The π population of C4 in [CH₂CHCHCH₂]⁻ from energy bounds alone

C₄H₆⁻ is the planar all-trans zigzag CH₂–CH–CH–CH₂, numbered 1 to 4 in that order. Its chain bonds lie in the yz plane at ±30° to +y, with the even atoms towards +z, and all its angles are 120°. Its bonds, and their symmetric copies, are C1–C2 = 1.42, C2–C3 = 1.42 and C–H = 1.09 Å. Ĥ is the Coulomb Hamiltonian of 5 π electrons (26 more are frozen) in 4 orbitals: π₁² π₂² π₃¹ of Hartree–Fock (ROHF) in cc-pVDZ, and the virtual π combination closest to the STO-3G space. Its rounded integrals define a finite-basis problem, not the continuum one. Energies are in mEh, with totals counted from E(ROHF) = −154.843 Eh. The spin-averaged Fock levels are π₁ −214 (34% each on C2 and C3), π₂ −86 (38% each on C1 and C4), π₃ 194 (33% each on C1 and C4) and π₄ 579 (38% each on C2 and C3). Percentages are uncertified weights of orbitals on atoms and, below, of vectors in excitations i → a of the ROHF determinant (only the largest are listed).

ψ is the lowest of 10 ²Au states (in C₂h), and A is the π population of C4, the number of electrons in its atomic orbital, averaged over its C₂h images. Operators are projected on these states. Atomic orbitals are the valence STO-3G functions, projected on the active orbitals and Löwdin-orthogonalized. Enclose ⟨A⟩ in ψ from the concavity of the lowest energy of Ĥ + λA, using a sharp floor under the second level and these trial states, found anew at each λ in fixed orbitals: Ritz vectors in the Hartree–Fock determinant's Krylov spaces. Bounds are rounded outwards. Widths are taken from the printed bounds; other table entries, intermediate steps and diagnostics use unrounded values.

As exceptions, the worked example's bounds on ⟨A⟩, its δ, each λ* and ratios quoted in the text come from the printed numbers. The Ritz bound U is rounded up, and Temple's L down.

Shell by shell, ROHF gives 2×0.1671 (π₁) + 2×0.3807 (π₂) + 0.3329 (π₃) ≈ 1.429. A's spectrum lies between A₋ = 0.5 and A₊ = 2. With ψ as a trial state, the lowest ²Au level of Ĥ + λ(A − 1.43) obeys E₀(λ) ≤ E₀(0) + λ(⟨A⟩ − 1.43). So ⟨A⟩ is enclosed by a Ritz bound U ≥ E₀(0) and Temple's L = E − σ²/(β − E) ≤ E₀(±λ), where E and σ are a trial state's mean energy and spread. β is the second level (at λ = 0, 81% π₁ → π₃) rounded down, and is proved by an untimed Cholesky factorization after lifting the lowest state. λ is in mEh.

Krylov 2 (2 functions) has U = −21.90. At λ = 100, L = −26.262 − 42.149²/(226 + 26.262) ≈ −33.31, so ⟨A⟩ ≥ 1.43 + (−33.31 + 21.90)/100 ≈ 1.31. At λ = −100, L = −22.252 − 22.089²/(210 + 22.252) ≈ −24.36, so ⟨A⟩ ≤ 1.43 + (−21.90 + 24.36)/100 ≈ 1.46.
λ | E | σ | β | L | ⟨A⟩
−500 | −62.88 | 105 | 166 | −111.14 | ≤ 1.61
−200 | −26.84 | 33.4 | 199 | −31.79 | ≤ 1.48
−100 | −22.25 | 22.1 | 210 | −24.36 | ≤ 1.46
−50 | −21.52 | 22.8 | 215 | −23.72 | ≤ 1.47
−20 | −21.62 | 25.2 | 218 | −24.26 | ≤ 1.55
0 | −21.91 | 27.4 | 219 | −25.02 | –
20 | −22.38 | 29.9 | 221 | −26.07 | ≥ 1.22
50 | −23.46 | 34.2 | 223 | −28.22 | ≥ 1.30
100 | −26.26 | 42.1 | 226 | −33.31 | ≥ 1.31
200 | −35.75 | 59.0 | 230 | −48.85 | ≥ 1.29
500 | −92.15 | 112 | 216 | −132.88 | ≥ 1.20

Summed over excited states, the uncertified curvature −E₀″(0) is χ = 2×0.155²/243 (81% π₁ → π₃) + 2×0.289²/416 (84% π₂ → π₄) + 2×0.0782²/519 (63% π₂ → π₄) + … ≈ 0.000631. If the uncertainty δ = U − L(0) = 3.12 and χ stayed constant, ±λ would give a width of 2δ/λ + χλ, which is least, 0.13, at λ* = √(6.24/0.000631) ≈ 99. Of the actual 0.15, rounding aside, about 46% comes from curvature, 34% from the errors of L and the rest from the error of U. Upper bounds E cannot replace L: doing so at λ = ±50 would claim [1.3989, 1.4224], and miss the true 1.3921.

For each trial space, trying round λ in a range set by λ*, the excitation gap and A's spread, and with the width in units of 0.0364, the distance from ROHF's 1.4285 to the uncertified true 1.3921:
trial | dimension | ms each | δ | λ* | best λ tried | lower | upper | width
ROHF | 1 | <0.1 | 82 | 510 | 500, −200 | 0.9 | A₊ | 30
Krylov 2 | 2 | 0.2 | 3.1 | 99 | ±100 | 1.31 | 1.46 | 4.1
Krylov 4 | 4 | 0.4 | 0.11 | 19 | ±20 | 1.379 | 1.404 | 0.69

From Krylov 2 to Krylov 4, δ shrinks 28-fold and the width 6.0-fold. The ROHF value, 1.4285, is first excluded by Krylov 4, and that proves that correlation in this space lowers ⟨A⟩ by 0.024 to 0.050. Of the uncertified shift, −0.0364, changes of occupation (chiefly π₁ −0.022, π₂ −0.028, π₃ +0.008 and π₄ +0.042) supply −0.0067. The other −0.0297 is off-diagonal, A_pq times the density matrix, with its largest terms from π₁–π₃ (2×0.236×(−0.0507) ≈ −0.024) and π₂–π₄ (2×0.213×(−0.0137) ≈ −0.0058).

Varying C1–C2, with new orbitals but λ kept near its best value above, Krylov 4 gives:
C1–C2 | ROHF value | β − U | δ | λ | lower | upper
1.20 Å | 1.393 | 327 | 0.049 | ±10 | 1.362 | 1.379
1.42 Å | 1.429 | 242 | 0.11 | ±20 | 1.379 | 1.404
1.60 Å | 1.449 | 201 | 0.17 | ±20 | 1.388 | 1.419
1.70 Å | 1.456 | 185 | 0.20 | ±20 | 1.394 | 1.426